Is there a gap in a qutrit chain with the moves 02 ↔ 20, 11 ↔ 22 and 12 ↔ 21?

Each site of an infinite chain has the states |0⟩, |1⟩, |2⟩, and H = Σhᵢ, where hᵢ acts on 2 consecutive sites as P₁ + P₂ + P₃ + (1/2)P₄, with orthogonal projectors on
P₁: |02⟩ − |20⟩
P₂: |11⟩ − |22⟩
P₃: |12⟩ − 2|21⟩
P₄: the span of |01⟩, |10⟩
Bound Δ, the infimum of the positive spectrum over all finite defects and domain walls between zero-energy states.

Lower bounds on the levels εₘ are rounded down.

The moves conserve the count N(1) + N(2). Up to period 3, the repeating pattern on which no term acts is 0.

On 3 sites, h₁+h₂ splits the strings on which it acts into connected classes:
001 (and 1 more with this spectrum): 1/2
002 020 200: [[1,−1,0], [−1,2,−1], [0,−1,1]]/2, eigenvalues 0, 1/2, 3/2
010 (and 1 more with this spectrum): 1
011 022 110 202 220: [[2,−1,0,0,0], [−1,2,0,−1,0], [0,0,2,0,−1], [0,−1,0,2,−1], [0,0,−1,−1,2]]/2, characteristic polynomial (2x − 1)(x − 1)(2x − 3)(4x² − 8x + 1), eigenvalues (2 − √3)/2, 1/2, 1, 3/2, …
012 021 201: [[7,−4,0], [−4,13,−5], [0,−5,10]]/10, characteristic polynomial 40x³ − 120x² + 100x − 23, eigenvalues 0.385, 0.842, 1.77
102 120 210: [[10,−5,0], [−5,7,−4], [0,−4,13]]/10, characteristic polynomial 40x³ − 120x² + 100x − 17, eigenvalues 0.227, 1.16, 1.61
111 122 212 221 (and 1 more with this spectrum): [[10,−5,0,−5], [−5,7,−4,0], [0,−4,10,−4], [−5,0,−4,13]]/10, characteristic polynomial (x − 1)²(100x² − 200x + 9), eigenvalues (10 − √91)/10, 1 (×2), (10 + √91)/10

Lower bounds. Let εₘ be the least nonzero level of m consecutive terms with open ends. Terms more than 1 apart commute, so their products are ≥ 0, and ‖h‖ ≤ 1. Squaring the block and adding its translates, as Knabe did, then gives Δ ≥ (mεₘ − 1)/(m − 1), which no length below makes positive. A semidefinite program also looks for a γ for which H² − γH splits into positive m-term pieces and positive distant products, so Δ ≥ γ.
m | largest matrix | εₘ ≥ | in the class of | unknowns in the program | γ | seconds
2 | 5 | 0.0460 | 111 | 5 | fails (≈ −0.91) | 0.01
3 | 12 | 0.0944 | 1111 | 54 | none | 0.03
4 | 28 | 0.0892 | 00011 | 320 | none | 0.08
5 | 66 | 0.0714 | 000011 | – | not run | 0.04
6 | 168 | 0.0579 | 0000011 | – | not run | 0.1

Upper bounds. H maps a finite defect in such patterns only to other shapes and positions of it, and any positive level among these is at least Δ (z is the Bloch phase per step, tried at ±1). A search of hundreds of defects for low levels gave these examples:
- …000 1 000… cannot move. On it H = 1.
- …000 2 000… only hops, in steps of 1. On it 2H = 2 − z − z⁻¹. Its rank is 0 at z = 1 but 1 at z = −1. So a band rises continuously from zero, as about 0.50 times the squared change in wave number.

Hence Δ = 0, and no block of any length could give a positive bound.